Seven pairs in 14 levels of a rectangular box, with constant pairing

A grain has 14 twofold levels at ε₁, …, ε₁₄ = 0, 0.2, 0.9, 2.5, 3.7, 4, 8.2, 9, 9.5, 9.6, 10.4, 11, 11.8, 13. With b_i† creating a pair in level i and n_i = b_i†b_i = 0 or 1, H = Σ 2ε_i n_i − Σ G_ij b_i†b_j, where G_ij = 0.3 for all i and j. Bound the lowest energy E of 14 electrons that are all paired (3,432 states).

Bounds are rounded outwards (lower ones down, upper ones up). Gaps come from the printed numbers.

The best single filling of seven levels gives E ≤ 39 − 2.1 = 36.9. Second-order perturbation theory lowers that by 0.3²/1.6 + 0.3²/2.6 + 0.3²/2.8 + 0.3²/4.4 + … (49 terms) ≈ 0.412, to 36.488, which the bounds below show to be over E. ⟨H⟩ is linear in the positive matrix P_ij = ⟨b_i†b_j⟩ of trace 7, and a single pair's energies are ≥ −0.77, 0.23, 1.53, 4.66, …, so E ≥ 7·(−0.77) = −5.39. Yang's cap of 7·8/14 = 4 on P's eigenvalues gives E ≥ 4·(−0.77) + 3·0.23 ≥ −2.39.

Projected BCS gives E ≤ 36.2324 and diagonalization gives E ≤ 36.1957, a gain of 0.7043 on the single filling, and gaps are shares of that. Minimizing ⟨H⟩ under more and more conditions that every state obeys (⪰ 0 marks a Gram matrix) gives lower bounds:
(1) P ⪰ 0, ⟨n_i⟩ ≤ 1 and Σ⟨n_i⟩ = 7 (105 moments, 40 ms): E ≥ 18.8589, gap 2462%. This optimum has |P(1,2)| = 1.00, above √((1 − ⟨n₁⟩)(1 − ⟨n₂⟩)) = √((1 − 1.00)(1 − 1.00)), which (2) forbids.
(2) Holes, ⟨b_i b_j†⟩ ⪰ 0 (105 moments, 40 ms): E ≥ 36.1756, gap 2.9%.
(3) Positive density matrices for all 91 sets of two levels (196 moments, 0.3 s): E ≥ 36.1756, no gain to these digits.
(4) ⟨n_i n_j⟩ ⪰ 0 and Σ_j ⟨n_i n_j⟩ = 7⟨n_i⟩ (196 moments, 0.3 s): E ≥ 36.1809, gap 2.1%.
(5) The 28 matrices ⟨m b_i†b_j + (1 − m) b_j b_i†⟩ ⪰ 0, with m = n_k or 1 − n_k and i, j ≠ k (196 moments, 0.5 s): E ≥ 36.1809, no gain to these digits.
(6) Both halves of (5) separately, with Σ_(k≠i,j) ⟨n_k b_i†b_j⟩ = 6 P_ij for i ≠ j (1,288 moments, 2 s): E ≥ 36.1868, gap 1.3%.
At (5), dropping (2) gives 36.1421, (3) gives 36.1756 and (4) gives 36.1756.

Some of the moments at some of these optima (uncertified), beside the trial states':
optimum | (1) | (2) | (4) | (6) | projected BCS | diagonalization
⟨n₁⟩ | 1.00 | 1.00 | 1.00 | 1.00 | 1.00 | 1.00
⟨n₄⟩ | 1.00 | 0.99 | 0.99 | 0.99 | 0.99 | 0.99
⟨n₅⟩ | 1.00 | 0.99 | 0.99 | 0.99 | 0.99 | 0.99
⟨n₆⟩ | 1.00 | 0.99 | 0.99 | 0.99 | 0.99 | 0.99
⟨n₇⟩ | 0.33 | 0.79 | 0.80 | 0.80 | 0.82 | 0.80
⟨n₈⟩ | 0.18 | 0.10 | 0.10 | 0.09 | 0.07 | 0.09
⟨n₉⟩ | 0.13 | 0.05 | 0.05 | 0.05 | 0.04 | 0.05
⟨n₁₀⟩ | 0.13 | 0.05 | 0.04 | 0.04 | 0.04 | 0.04
⟨n₁₁⟩ | 0.08 | 0.02 | 0.02 | 0.02 | 0.02 | 0.02
⟨n₁₄⟩ | 0.03 | 0.01 | 0.01 | 0.01 | 0.01 | 0.01
P(7,1) | 0.57 | 0.02 | 0.02 | 0.02 | 0.02 | 0.02
P(7,6) | 0.57 | 0.04 | 0.04 | 0.04 | 0.04 | 0.04
P(7,8) | 0.24 | 0.27 | 0.27 | 0.26 | 0.23 | 0.26
P(7,9) | 0.21 | 0.19 | 0.18 | 0.18 | 0.18 | 0.18
P(7,14) | 0.11 | 0.06 | 0.06 | 0.06 | 0.07 | 0.06
P's top eigenvalue | 7.00 | 1.20 | 1.19 | 1.19 | 1.17 | 1.18

So E is 36.1868 to 36.1957, with the lower bound from step (6), whose own certificate isn't printed. Other sectors are bounded by separate runs of step (6) and of the trial states. With levels 7 and 8 blocked by single electrons (energy 8.2 + 9) and six pairs in the rest, the total is 37.7661 to 37.7669. Breaking that pair changes the energy by 1.5704 to 1.5801, against 0.8 without interaction. With levels 6 and 8 blocked by single electrons (energy 4 + 9) and six pairs in the rest, the total is 41.7988 to 41.8015. Breaking that pair changes the energy by 5.6031 to 5.6147, against 5 without interaction.